30 free fermions in a polyomino of 13 squares

· · · A ·
B C D E F
G H I J K
L M · · ·

A to M are unit squares. Spinless fermions fill the lowest 30 levels λₙ of the continuum −∇² in their union, which has hard walls. Bound each level and the total energy. Do these levels obey Pólya's conjecture?

Bounds are rounded outwards (lower ones down, upper ones up), and the levels' ratios to Pólya's bound are rounded down. Gaps and percentages come from the printed bounds.

With area 13, the Li–Yau bound on the sum is 2π×30²/13 ≥ 434.9. Cutting the region into rectangles, and freeing each side that isn't entirely wall, lowers every level. A rectangle's levels are π² times the sum of (half-waves/length)² along x and y:

piece | size | hard on | levels/π²
A | 1×1 | left, right, top | 1 + (1/2)² = 5/4; 1 + (3/2)² = 13/4; too high: 2² + (1/2)² = 17/4
BCGHLM | 2×3 | left, bottom, top | (1/4)² + (1/3)² = 25/144; (1/4)² + (2/3)² = 73/144; (3/4)² + (1/3)² = 97/144; (3/4)² + (2/3)² = 145/144; (1/4)² + 1 = 17/16; (3/4)² + 1 = 25/16; (5/4)² + (1/3)² = 241/144; (1/4)² + (4/3)² = 265/144; (5/4)² + (2/3)² = 289/144; (3/4)² + (4/3)² = 337/144; (5/4)² + 1 = 41/16; (1/4)² + (5/3)² = 409/144; (7/4)² + (1/3)² = 457/144; too high: (3/4)² + (5/3)² = 481/144
DEFIJK | 3×2 | right, bottom | (1/6)² + (1/4)² = 13/144; (1/2)² + (1/4)² = 5/16; (1/6)² + (3/4)² = 85/144; (5/6)² + (1/4)² = 109/144; (1/2)² + (3/4)² = 13/16; (5/6)² + (3/4)² = 181/144; (7/6)² + (1/4)² = 205/144; (1/6)² + (5/4)² = 229/144; (1/2)² + (5/4)² = 29/16; (7/6)² + (3/4)² = 277/144; (5/6)² + (5/4)² = 325/144; (3/2)² + (1/4)² = 37/16; (3/2)² + (3/4)² = 45/16; (7/6)² + (5/4)² = 421/144; (1/6)² + (7/4)² = 445/144; too high: (1/2)² + (7/4)² = 53/16

Hard partitions raise every level:

piece | size | levels/π²
A | 1×1 | 1 + 1 = 2; too high: 1 + 2² = 5
BCGHLM | 2×3 | (1/2)² + (1/3)² = 13/36; (1/2)² + (2/3)² = 25/36; 1 + (1/3)² = 10/9; (1/2)² + 1 = 5/4; 1 + (2/3)² = 13/9; 1 + 1 = 2; (1/2)² + (4/3)² = 73/36; (3/2)² + (1/3)² = 85/36; (3/2)² + (2/3)² = 97/36; 1 + (4/3)² = 25/9; (1/2)² + (5/3)² = 109/36; (3/2)² + 1 = 13/4; 1 + (5/3)² = 34/9; (3/2)² + (4/3)² = 145/36; 2² + (1/3)² = 37/9; too high: (1/2)² + 2² = 17/4
DEFIJK | 3×2 | (1/3)² + (1/2)² = 13/36; (2/3)² + (1/2)² = 25/36; (1/3)² + 1 = 10/9; 1 + (1/2)² = 5/4; (2/3)² + 1 = 13/9; 1 + 1 = 2; (4/3)² + (1/2)² = 73/36; (1/3)² + (3/2)² = 85/36; (2/3)² + (3/2)² = 97/36; (4/3)² + 1 = 25/9; (5/3)² + (1/2)² = 109/36; 1 + (3/2)² = 13/4; (5/3)² + 1 = 34/9; (4/3)² + (3/2)² = 145/36; (1/3)² + 2² = 37/9; too high: 2² + (1/2)² = 17/4

Crouzeix–Raviart levels μₙ on triangles of diameter at most h give 1/λₙ ≤ 1/μₙ + (0.1893h)² (Liu). This proves λ₃₂ ≥ 39.1, which lets the Lehmann–Goerisch method turn 31 piecewise polynomial Ritz functions into lower bounds. Level by level, there are four lower bounds and two upper ones:

n | ≥ cut | ≥ enclosing 5×4 box | ≥ Liu | ≥ Lehmann | ≤ Ritz | ≤ partitioned
1 | 0.89 | 1.01 | 2.41 | 2.4284 | 2.4285 | 3.57
2 | 1.71 | 2.19 | 3.33 | 3.3504 | 3.3505 | 3.57
3 | 3.08 | 2.86 | 5.29 | 5.3100 | 5.3101 | 6.86
4 | 5.00 | 4.04 | 6.71 | 6.7325 | 6.7326 | 6.86
5 | 5.82 | 4.16 | 8.27 | 8.3240 | 8.3241 | 10.97
6 | 6.64 | 5.94 | 9.15 | 9.2285 | 9.2286 | 10.97
7 | 7.47 | 6.02 | 10.57 | 10.6355 | 10.6356 | 12.34
8 | 8.01 | 6.93 | 11.78 | 11.8398 | 11.8399 | 12.34
9 | 9.93 | 7.13 | 12.92 | 12.9973 | 12.9974 | 14.26
10 | 10.48 | 8.78 | 13.63 | 13.7128 | 13.7129 | 14.26
11 | 12.33 | 9.10 | 14.50 | 14.6059 | 14.6060 | 19.74
12 | 12.40 | 10.26 | 16.43 | 16.5481 | 16.5482 | 19.74
13 | 14.05 | 10.48 | 16.76 | 16.8829 | 16.8830 | 19.74
14 | 15.42 | 11.44 | 19.40 | 19.5879 | 19.5880 | 20.02
15 | 15.69 | 11.86 | 19.60 | 19.7392 | 19.7393 | 20.02
16 | 16.51 | 12.33 | 21.05 | 21.2762 | 21.2763 | 23.31
17 | 17.88 | 13.42 | 21.78 | 22.0179 | 22.0180 | 23.31
18 | 18.16 | 14.82 | 22.82 | 23.0492 | 23.0494 | 26.60
19 | 18.98 | 15.42 | 23.81 | 24.0631 | 24.0633 | 26.60
20 | 19.80 | 15.81 | 25.17 | 25.5022 | 25.5025 | 27.42
21 | 22.27 | 16.18 | 26.59 | 26.8770 | 26.8774 | 27.42
22 | 22.82 | 16.67 | 27.49 | 27.8313 | 27.8316 | 29.89
23 | 23.09 | 17.00 | 28.25 | 28.5806 | 28.5811 | 29.89
24 | 25.29 | 18.97 | 29.36 | 29.7216 | 29.7224 | 32.08
25 | 27.75 | 19.73 | 29.43 | 29.7853 | 29.7859 | 32.08
26 | 28.03 | 19.76 | 32.04 | 32.4674 | 32.4686 | 37.29
27 | 28.85 | 19.96 | 33.63 | 34.1564 | 34.1580 | 37.29
28 | 30.49 | 21.73 | 34.06 | 34.5315 | 34.5347 | 39.76
29 | 31.32 | 21.81 | 34.90 | 35.4077 | 35.4121 | 39.76
30 | 32.07 | 22.60 | 36.25 | 36.8285 | 36.8376 | 40.58

Below, bracketing sums the cut and partitioned columns, and the finer Liu row and the last row sum theirs. The other rows are separate runs. Rows with a polynomial degree use Lehmann–Goerisch and Ritz, on meshes that are plain or graded towards the re-entrant corners. Liu's totals are compared with the last upper bound.

method | size | total ≥ | total ≤ | gap/upper | time
bracketing | 3 and 3 pieces | 492 | 669 | 26% | –
Liu, h = 0.35 | 588 edges | 516.9 | – | 14% | 0.1 s
Liu, h = 0.088 | 9840 edges | 597.3 | – | 1.1% | 2.3 s
degree 2 | 173 functions | no bound, as Ritz value 31 is 42.63 | 638.4 | – | 10 ms
degree 3 | 415 functions | 575 | 607 | 5.3% | 40 ms
degree 3, graded | 721 functions | 584 | 606 | 3.6% | 70 ms
degree 5, graded | 2951 functions | 604.019 | 604.044 | 0.0041% | 0.3 s

Pólya's λₙ ≥ 4πn/13 holds for all 30: in order, the levels are at least 2.51, 1.73, 1.83, 1.74, 1.72, 1.59, 1.57, 1.53, 1.49, 1.41, 1.37, 1.42, 1.34, 1.44, 1.36, 1.37, 1.33, 1.32, 1.31, 1.31, 1.32, 1.30, 1.28, 1.28, 1.23, 1.29, 1.30, 1.27, 1.26, 1.26 times as high. Summed, it would give 449.4, or 74% of the last upper bound.